The zero-point energy of springs on a tree of five sites

Each site has a position x and a momentum p = −i∂/∂x. Enclose the lowest eigenvalue E₀ of
  (a) 2H = Σ pᵢ² + 4x₁² + x₂² + 4x₃² + x₄² + 4x₅² + 4(x₁ − x₂)² + 4(x₂ − x₃)² + 3(x₂ − x₄)² + 3(x₄ − x₅)²
  (b) 2H = Σ pᵢ² + 2x₁² + 2x₂² + 2x₃² + 3x₄² + 4x₅² + (x₁ − x₂)² + (x₂ − x₃)² + 4(x₂ − x₄)² + (x₄ − x₅)²
  (c) 2H = Σ pᵢ² + 3x₁² + x₂² + 3x₃² + 3x₄² + 3x₅² + 4(x₁ − x₂)² + 4(x₂ − x₃)² + (x₂ − x₄)² + 4(x₄ − x₅)²

Bounds are rounded outwards (lower ones down, upper ones up), and the rounded matrix W has its diagonal lowered where the proof needs it. Percentages come from the rounded numbers as printed.

(a) The potential is xᵀKx/2, with K = [[8, −4, 0, 0, 0], [−4, 12, −4, −3, 0], [0, −4, 8, 0, 0], [0, −3, 0, 7, −3], [0, 0, 0, −3, 7]]. Dropping the springs gives E₀ ≥ 4, and a product of Gaussians gives E₀ ≤ ½Σ√Kᵢᵢ = 2√2 + √3 + √7 ≤ 7.2063. The exact answer is ½ tr √K, so let W be a rounded, symmetric √K. With A = ∇ + Wx and R = K − W², 2H = A†·A + ΣWᵢᵢ + xᵀRx. If R is diagonally dominant then R ⪰ 0, and ½ tr W is a lower bound. The energy of the state exp(−xᵀWx/2) exceeds that by ¼ tr(RW⁻¹), which is at most (tr R)/(4w) if W ⪰ w > 0.

Keeping only the diagonal and the bonds, take W = [[2.5, −0.7, 0, 0, 0], [−0.7, 3.1, −0.7, −0.5, 0], [0, −0.7, 2.5, 0, 0], [0, −0.5, 0, 2.2, −0.6], [0, 0, 0, −0.6, 2.4]].
Then R = [[1.26, −0.08, −0.49, −0.35, 0], [−0.08, 1.16, −0.08, −0.35, −0.3], [−0.49, −0.08, 1.26, −0.35, 0], [−0.35, −0.35, −0.35, 1.55, −0.24], [0, −0.3, 0, −0.24, 0.88]], whose diagonal dominates by 0.34, 0.35, 0.34, 0.26, 0.34. So E₀ ≥ 6.35. Gershgorin's discs give w = 1.1, and E₀ ≤ 6.35 + 6.11/(4·1.1) = 681/88 ≤ 7.7387, which does not improve on the earlier upper bound.

Take W = [[2.72, −0.68, −0.08, −0.08, −0.02], [−0.68, 3.26, −0.68, −0.54, −0.06], [−0.08, −0.68, 2.72, −0.08, −0.02], [−0.08, −0.54, −0.08, 2.48, −0.6], [−0.02, −0.06, −0.02, −0.6, 2.56]].
Then R = [[0.126, −0.0324, −0.034, 0.0304, 0.0152], [−0.0324, 0.1524, −0.0324, −0.0452, −0.002], [−0.034, −0.0324, 0.126, 0.0304, 0.0152], [0.0304, −0.0452, 0.0304, 0.1852, −0.0116], [0.0152, −0.002, 0.0152, −0.0116, 0.082]], whose diagonal dominates by 0.014, 0.0404, 0.014, 0.0676, 0.038. So E₀ ≥ 6.87. Gershgorin's discs give w = 1.18, and E₀ ≤ 6.87 + 0.6716/(4·1.18) ≤ 7.0123.

Hence 6.87 ≤ E₀ ≤ 7.0123, a gap of 4.7% of the upper bound on what the springs add (7.0123 − 4 = 3.0123). Numerically (uncertified) E₀ ≈ 6.9326, so the upper bound has 56% of the slack.

(b) Now K = [[3, −1, 0, 0, 0], [−1, 8, −1, −4, 0], [0, −1, 3, 0, 0], [0, −4, 0, 8, −1], [0, 0, 0, −1, 5]]. Without springs, E₀ ≥ 1 + 3√2/2 + √3/2 ≥ 3.9873, and a product of Gaussians gives E₀ ≤ ½Σ√Kᵢᵢ = 2√2 + √3 + √5/2 ≤ 5.6786.

Take W = [[1.6, −0.2, 0, 0, 0], [−0.2, 2.5, −0.2, −0.7, 0], [0, −0.2, 1.6, 0, 0], [0, −0.7, 0, 2.5, −0.2], [0, 0, 0, −0.2, 2.1]].
Then R = [[0.4, −0.18, −0.04, −0.14, 0], [−0.18, 1.18, −0.18, −0.5, −0.14], [−0.04, −0.18, 0.4, −0.14, 0], [−0.14, −0.5, −0.14, 1.22, −0.08], [0, −0.14, 0, −0.08, 0.55]], whose diagonal dominates by 0.04, 0.18, 0.04, 0.36, 0.33. So E₀ ≥ 5.15. Gershgorin's discs give w = 1.4, and E₀ ≤ 5.15 + 3.75/(4·1.4) = 3259/560 ≤ 5.8197, which does not improve on the earlier upper bound.

Take W = [[1.65, −0.25, 0, −0.05, 0], [−0.25, 2.65, −0.25, −0.75, −0.05], [0, −0.25, 1.65, −0.05, 0], [−0.05, −0.75, −0.05, 2.65, −0.2], [0, −0.05, 0, −0.2, 2.15]].
Then R = [[0.2125, 0.0375, −0.065, 0.0275, −0.0225], [0.0375, 0.2875, 0.0375, −0.06, 0.09], [−0.065, 0.0375, 0.2125, 0.0275, −0.0225], [0.0275, −0.06, 0.0275, 0.37, −0.0775], [−0.0225, 0.09, −0.0225, −0.0775, 0.335]], whose diagonal dominates by 0.06, 0.0625, 0.06, 0.1775, 0.1225. So E₀ ≥ 5.375. Gershgorin's discs give w = 1.35, and E₀ ≤ 5.375 + 1.4175/(4·1.35) = 5.6375.

Hence 5.375 ≤ E₀ ≤ 5.6375, a gap of 16% of the upper bound on what the springs add (5.6375 − 3.9873 = 1.6502). Numerically E₀ ≈ 5.5441, so the lower bound has 64% of the slack.

(c) Now K = [[7, −4, 0, 0, 0], [−4, 10, −4, −1, 0], [0, −4, 7, 0, 0], [0, −1, 0, 8, −4], [0, 0, 0, −4, 7]]. Without springs, E₀ ≥ 1/2 + 2√3 ≥ 3.9641, and a product of Gaussians gives E₀ ≤ ½Σ√Kᵢᵢ = √2 + 3√7/2 + √10/2 ≤ 6.9640.

Keeping only the diagonal and the bonds, take W = [[2.3, −0.7, 0, 0, 0], [−0.7, 2.8, −0.7, −0.2, 0], [0, −0.7, 2.3, 0, 0], [0, −0.2, 0, 2.6, −0.8], [0, 0, 0, −0.8, 2.4]].
Then R = [[1.22, −0.43, −0.49, −0.14, 0], [−0.43, 1.14, −0.43, 0.08, −0.16], [−0.49, −0.43, 1.22, −0.14, 0], [−0.14, 0.08, −0.14, 0.56, 0], [0, −0.16, 0, 0, 0.6]], whose diagonal dominates by 0.16, 0.04, 0.16, 0.2, 0.44. So E₀ ≥ 6.2. Gershgorin's discs give w = 1.2, and E₀ ≤ 6.2 + 4.74/(4·1.2) = 7.1875, which does not improve on the earlier upper bound.

Take W = [[2.45, −0.75, −0.1, −0.05, 0], [−0.75, 2.9, −0.75, −0.2, −0.05], [−0.1, −0.75, 2.45, −0.05, 0], [−0.05, −0.2, −0.05, 2.6, −0.75], [0, −0.05, 0, −0.75, 2.4]].
Then R = [[0.4225, −0.0725, −0.075, 0.0975, −0.075], [−0.0725, 0.4225, −0.0725, −0.0125, 0.115], [−0.075, −0.0725, 0.4225, 0.0975, −0.075], [0.0975, −0.0125, 0.0975, 0.6325, −0.26], [−0.075, 0.115, −0.075, −0.26, 0.675]], whose diagonal dominates by 0.1025, 0.15, 0.1025, 0.165, 0.15. So E₀ ≥ 6.4. Gershgorin's discs give w = 1.15, and E₀ ≤ 6.4 + 2.575/(4·1.15) = 6403/920 ≤ 6.9598.

Hence 6.4 ≤ E₀ ≤ 6.9598, a gap of 19% of the upper bound on what the springs add (6.9598 − 3.9641 = 2.9957). Numerically E₀ ≈ 6.6513, so the upper bound has 55% of the slack.